Two charged anyons with statistics parameter 1/3 in a trap, between two solvable couplings

Two anyons in a plane gain the phase exp(iπα), α = 1/3, on exchange, and their wavefunction vanishes at contact. They have H = ½(p₁² + p₂² + r₁² + r₂²) + V in oscillator units, with V = 4/r at distance r. E is the lowest level with relative angular momentum −2 + α and an unexcited centre of mass.

Bounds are rounded outwards (lower ones down, upper ones up), and λ's fraction of the way between the solvable couplings is rounded down. Relative errors come from the printed numbers.

Write the state as f(r) times the free r^(5/3) exp(−r²/4). On f, H = 11/3 + K + V, and means ⟨…⟩ have the weight r^(13/3) exp(−r²/2). Here Krᵏ = k rᵏ − k(k + 10/3) rᵏ⁻². With V = λ/r and ε = E − 11/3, f = Σcₖrᵏ needs k(k + 10/3)cₖ = λcₖ₋₁ + (k − 2 − ε)cₖ₋₂, with c₀ = 1.

To end at degree 1 the series needs ε = 1, and then c₁ = (3/13)λ and c₂ = −3/32 + (9/416)λ². The largest zero of c₂, λ² = 13/3, λ ≈ 2.08167, gives the nodeless ground state f ≈ 1 + 0.4804r.

To end at degree 2 the series needs ε = 2, and then c₁ = (3/13)λ, c₂ = −3/16 + (9/416)λ² and c₃ = −(87/3952)λ + (9/7904)λ³. The largest zero of c₃, λ² = 58/3, λ ≈ 4.39697, gives likewise f ≈ 1 + 1.015r + 0.2308r².

ε(λ) is concave, being a minimum of linear functions, and λ = 4 lies at least 0.82854 of the way from 2.08167 to 4.39697, so ε ≥ 1 + 0.82854 ≥ 1.8285. The two exact states, used as trial states, give the tangents 1 + 1.91833 × 0.45489 ≤ 1.8727 and 2 − 0.39697 × 0.41122 ≤ 1.8368, whose slopes are their means of 1/r. The chord can be rescaled. Give the first problem 0.18 of the relative kinetic energy and 0.142 of the trap, and the second the rest. They use 2.08167(0.18³ × 0.142)^¼ + 4.39697(0.82³ × 0.858)^¼ ≈ 3.9997 of λ, so ε ≥ (11/3)√(0.18 × 0.142) + (14/3)√(0.82 × 0.858) − 8/3 ≥ 1.8338.

At λ = 4 itself, take ε = 1.777, the best from a scan, and stop at degree 2, working with exact coefficients and rounding only for display:
f ≈ 1 + (12/13)r + 0.17956r²
(K + V − 1.777)f ≈ 0.001010r + 0.04004r².
Both are positive, so Barta gives ε ≥ 1.777.

⟨Krᵏ⟩ = 0 and ⟨r⟩ = μ = √2 Γ(19/6)/Γ(8/3) ≈ 2.204228 give ⟨r²⟩ = 16/3, ⟨r³⟩ = (19/3)μ and ⟨r⁴⟩ = 352/9. So Barta's unrounded f has ⟨f²⟩ ≈ 17.418, mean 1.777 + 0.0585885 and variance 0.0002328. The series ends at degree 3 with one change of sign at λ ≈ 2.263, where the second level is therefore at least 3, and it rises with λ, so Temple subtracts 0.0002328/(3 − 1.8355885).

Against the estimate ε ≈ 1.83546844 from 14 powers:
method | ε | relative error
chord | ≥ 1.8285 | 0.38%
rescaled chord | ≥ 1.8338 | 0.091%
series of degree 2 | ≥ 1.777 | 3.2%
Temple | ≥ 1.835388 | 0.0044%
better tangent | ≤ 1.8368 | 0.073%
mean of Barta's f | ≤ 1.83559 | 0.0066%
Hence 5.502054 ≤ E ≤ 5.50226.